A three-state model of the dipole moment μ_z of AlS⁺, bounded by hand

AlS⁺ has a bond of 2.01 Å, with z pointing from Al to S. Take the Coulomb Hamiltonian Ĥ of 8 electrons (20 more are frozen) in 8 orbitals: 7σ² 8σ² 3π⁴ of Hartree–Fock (RHF) in cc-pVTZ, and the 4 virtual combinations closest to the STO-3G space. A is the dipole moment μ_z, Σqz over all charges q, about the centre of nuclear charge (in D).

Keep only the RHF determinant Φ and the normalized parts 8σ² → 9σ² of ĤΦ and 8σ → 9σ of AΦ. In that order, rounding defines a finite model. With rows separated by semicolons, the energy above Φ's, in 0.01 Eh, is
H = [0, 10, 0; 10, 42, 8; 0, 8, 28],
and A = −7.812 + 0.1B, with
B = [0, 0, 74; 0, 69, 74; 74, 74, 35].
Enclose ⟨B⟩ in the lowest eigenvector ψ of H, whose eigenvalue is E₀. Bounds are rounded outwards.

The bounds on s² and 2sΔ, and the second proof's energy U, are rounded up before they are used. Widths and the percentage come from the printed numbers.

Without its first row and column, H has Gershgorin discs that start at 42 − 8 = 34 and 28 − 8 = 20. By interlacing, its second eigenvalue is at least β = 20. The discs of B give −113 ≤ B ≤ 183. A trial vector with mean energy U and variance σ² is within an angle of ψ whose sine s obeys s² ≤ σ²/(σ² + (β − U)²). If B has mean b and variance Δ² in it, splitting ψ along and across it gives b − 2sΔ − s²(b + 113) ≤ ⟨B⟩ ≤ b + 2sΔ + s²(183 − b).

Φ itself has U = b = 0, σ² = 10² = 100 and Δ² = 74² = 5476. So s² ≤ 100/(100 + 20²) ≈ 0.200, 2sΔ ≤ 66.2, and ⟨B⟩ lies in [−89, 103].

First-order perturbation theory gives (1, −10/42, 0/28), and 20 times that rounds to v = (20, −5, 0). Then v·v = 425, Hv = (−50, −10, −40) and Bv = (0, −345, 1110), so U = −950/425 ≈ −2.23529, σ² = 4200/425 − U² ≈ 4.8858, b = 1725/425 ≈ 4.059 and Δ² = 1351125/425 − b² ≈ 3163. So s² ≤ 4.8858/(4.8858 + 22.235²) ≈ 0.00979, 2sΔ ≤ 11.2, and ⟨B⟩ lies in [−9, 18].

Correcting each entry but the first by its residual over H_ii − U gives (20, −5 + 21.2/44.2, 40/30.2), and 5 times that rounds to v = (100, −23, 7). Then v·v = 10578, Hv = (−230, 90, 12) and Bv = (518, −1069, 5943), so U = −24986/10578 ≈ −2.362072, σ² = 61144/10578 − U² ≈ 0.20091, b = 117988/10578 ≈ 11.154 and Δ² = 36730334/10578 − b² ≈ 3348. So s² ≤ 0.20091/(0.20091 + 22.362²) ≈ 0.000402, 2sΔ ≤ 2.33, and ⟨B⟩ lies in [8.7, 13.6].

Correcting each entry but the first by its residual over H_ii − U gives (100, −23 − 35.7/44.4, 7 − 28.5/30.4), and 5 times that rounds to v = (500, −119, 30). Then v·v = 265061, Hv = (−1190, 242, −112) and Bv = (2220, −5991, 29244), so U = −627158/265061 ≈ −2.3660893, σ² = 1487208/265061 − U² ≈ 0.012435, b = 2700249/265061 ≈ 10.187 and Δ² = 896032017/265061 − b² ≈ 3277. So s² ≤ 0.012435/(0.012435 + 22.366²) ≈ 2.49×10⁻⁵, 2sΔ ≤ 0.572, and ⟨B⟩ lies in [9.6, 10.8].

A second proof needs no gap. If H + λB − L is positive, its mean in ψ gives λ⟨B⟩ ≥ L − E₀ ≥ L − U, with U = −2.36608 from the last v. Each L is just under the lowest eigenvalue of H + λB, found numerically, at the best of 12 round λ of each sign. For λ = 0.002 and L = −2.34602 that matrix is [2.34602, 10, 0.148; 10, 44.48402, 8.148; 0.148, 8.148, 30.41602]. Eliminating from the last row up, exactly but shown rounded, leaves [2.3453, 9.960353; 9.960353, 42.301292], and finally 2.3453 − 9.960353²/42.301292 ≈ 1×10⁻⁵. All pivots are positive, so ⟨B⟩ ≥ (−2.34602 + 2.36608)/0.002 = 10.03.

For λ = −0.002 and L = −2.38769 that matrix is [2.38769, 10, −0.148; 10, 44.24969, 7.852; −0.148, 7.852, 30.31769]. Eliminating from the last row up, exactly but shown rounded, leaves [2.386968, 10.038331; 10.038331, 42.216095], and finally 2.386968 − 10.038331²/42.216095 ≈ 9×10⁻⁶. All pivots are positive, so ⟨B⟩ ≤ (−2.38769 + 2.36608)/(−0.002) = 10.805.

The second proof's interval is 1.5 times narrower than the first proof's best. Together they put ⟨B⟩ in [10.03, 10.8], and this model's ⟨A⟩ in [−6.809, −6.732] D. Diagonalization (uncertified) gives E₀ = −2.36637, a second eigenvalue of 25.0 against β = 20, and ⟨B⟩ = 10.419, of whose size the width is 7.4%. With all ¹A₁ states of these orbitals, ⟨A⟩ would be −6.46; the bounds cover neither the truncation nor the rounding.